Bose–Hubbard model on the honeycomb lattice at filling 1

Each site of the infinite honeycomb lattice holds any number of bosons, n = b†b. A site has 3 neighbours.
H = −Σ_⟨ij⟩ K_ij + Σ u_i, with K_ij = b_i†b_j + h.c. and u = n(n − 1).
Bound e, the lowest energy per site at mean density ⟨n⟩ = 1.

Bounds and percentage ranges are rounded outwards (lower ends down, upper ends up). Gaps and other percentages come from the printed numbers.

Anderson's bound writes H as a sum of overlapping cluster Hamiltonians h, each at least its lowest level. A chemical potential handles the density: replacing u by v = u + 1.2n shifts e by 1.2. Each h conserves N = Σ n, so small N can be diagonalized (levels at or near the minimum are rounded down, to certified floors). For the tail of large N, h is bounded by a sum of one-site floors, since ±K_ij ≤ n_i + n_j.
A bond has h = −K₁₂ + (1/3)(v₁ + v₂). On |1, 1⟩, |2, 0⟩ (symmetrized) it is [0.8, −2; −2, 22/15]. For N = 0…4 the lowest levels are 0, −0.6, −0.8943, −0.87, −0.524. For whole n the floor is (1/3)n² − (14/15)n ≥ 0.7n − 29/15 on each end, so h ≥ 0.7N − 58/15, which is at least −0.3667 from N = 5 on. So e ≥ −1.2 + 3/2 × (−0.8943) ≥ −2.542.

For the star of bonds around a site, let h be 0.61u + 0.67n at the centre, plus the mean of 0.39u + 0.98n − 1.5K over its 3 neighbours. For N = 0…8 the lowest levels are 0, −0.385, −0.603, −0.705, −0.7066, −0.615, −0.434, −0.165, 0.19. For whole n the floor is 0.61n² − 1.44n ≥ 0.3n − 1.13 on the centre and 0.13n² − (91/300)n ≥ 0.3n − 103/150 on each of 3 tips, so h ≥ 0.3N − 3.19, which is at least −0.49 from N = 9 on. The stars add up to H with u replaced by u + 1.65n, so e ≥ −1.65 − 0.7066 ≥ −2.357.

Trial states bound e from above. The best Gutzwiller product of one-site states that was found has probabilities P(0), P(1), … ≈ 0.289, 0.466, 0.205, 0.037, 0.003, <0.001, … with |⟨b⟩| = 0.98. From its unrounded amplitudes, on-site energy 0.674 and hopping −2.869 give e ≤ −2.195. Products of clusters of 2 sites, holding 1/3 of the bonds, give −2.206. Those of 4 sites, holding 1/2 of the bonds, give −2.212.

In the table, a cluster's bonds first have equal weights within a class, each with its share of its ends. Then each u, n and bond gets its own weight. The chemical potential is optimized for every entry. Sectors up to the listed N are certified one by one, on symmetric states, which hold the lowest level by Perron–Frobenius. A double star is a bond and every bond that touches it. Gaps from the reweighted bounds to −2.212 are relative to T = 2.87, the size of the hopping energy in the cluster product.
clusters | sites | N ≤ | states in the largest sector | e ≥ (equal) | e ≥ (reweighted) | gap | seconds
bonds | 2 | 24 | 13 | −2.542 | −2.542 | 11% | 0.1
stars | 4 | 10 | 67 | −2.360 | −2.357 | 5.1% | 0.2
double stars | 6 | 15 | 2508 | −2.320 | −2.311 | 3.4% | 0.7
hexagons | 6 | 15 | 1353 | −2.325 | −2.325 | 3.9% | 0.2

Once averaged over the lattice's symmetries, a state has the same ⟨n⟩, ⟨u⟩ and ⟨K⟩ throughout each class, and reweighting exploits that. The optimum of the equally weighted double stars has these uncertified averages:
part | averages | its best share of the class's u or K
α: 2 sites of degree 3 | ⟨n⟩ = 1.00, ⟨u⟩ = 0.598 | 0.75
β: 4 sites of degree 1 | ⟨n⟩ = 1.00, ⟨u⟩ = 0.548 | 0.25
1 bond α–α | ⟨K⟩ = 1.89 | 0.36
4 bonds α–β | ⟨K⟩ = 1.94 | 0.64
After reweighting, ⟨u⟩ = 0.588 on sites and ⟨K⟩ = 1.93 on bonds. Leaving the weights of n, of u or of the bonds unoptimized gives −2.311, −2.317 or −2.318. With all weights free, also making equivalent sites agree on every P(n) up to n = 4 adds nothing visible. At the reweighted optimum (−2.311) the 6-site cluster has N = 6, and P(n) ≈ 0.264, 0.501, 0.208, 0.026, 0.001, <0.001, … on a site of degree 3, against 0.283, 0.473, 0.206, 0.035, 0.003, <0.001, … in the cluster product. Thus −2.311 ≤ e ≤ −2.212, and the Gutzwiller bound is too high by 0.59% to 4.1% of T.

With the hopping scaled by s, using reweighted double stars:
s | e ≥ | Gutzwiller e ≤ | its largest |⟨b⟩|
1/4 | −0.266 | −0.189 | 0.83
1/2 | −0.895 | −0.801 | 0.94
3/4 | −1.592 | −1.485 | 0.97
5/4 | −3.039 | −2.918 | 0.98
3/2 | −3.773 | −3.647 | 0.99
2 | −5.252 | −5.119 | 0.99
As e is concave in s, the true hopping energy at s = 1 is at least (−5.252 + 2.212)/1 = −3.04 and at most (−2.212 + 0.895)/0.5 = −2.634.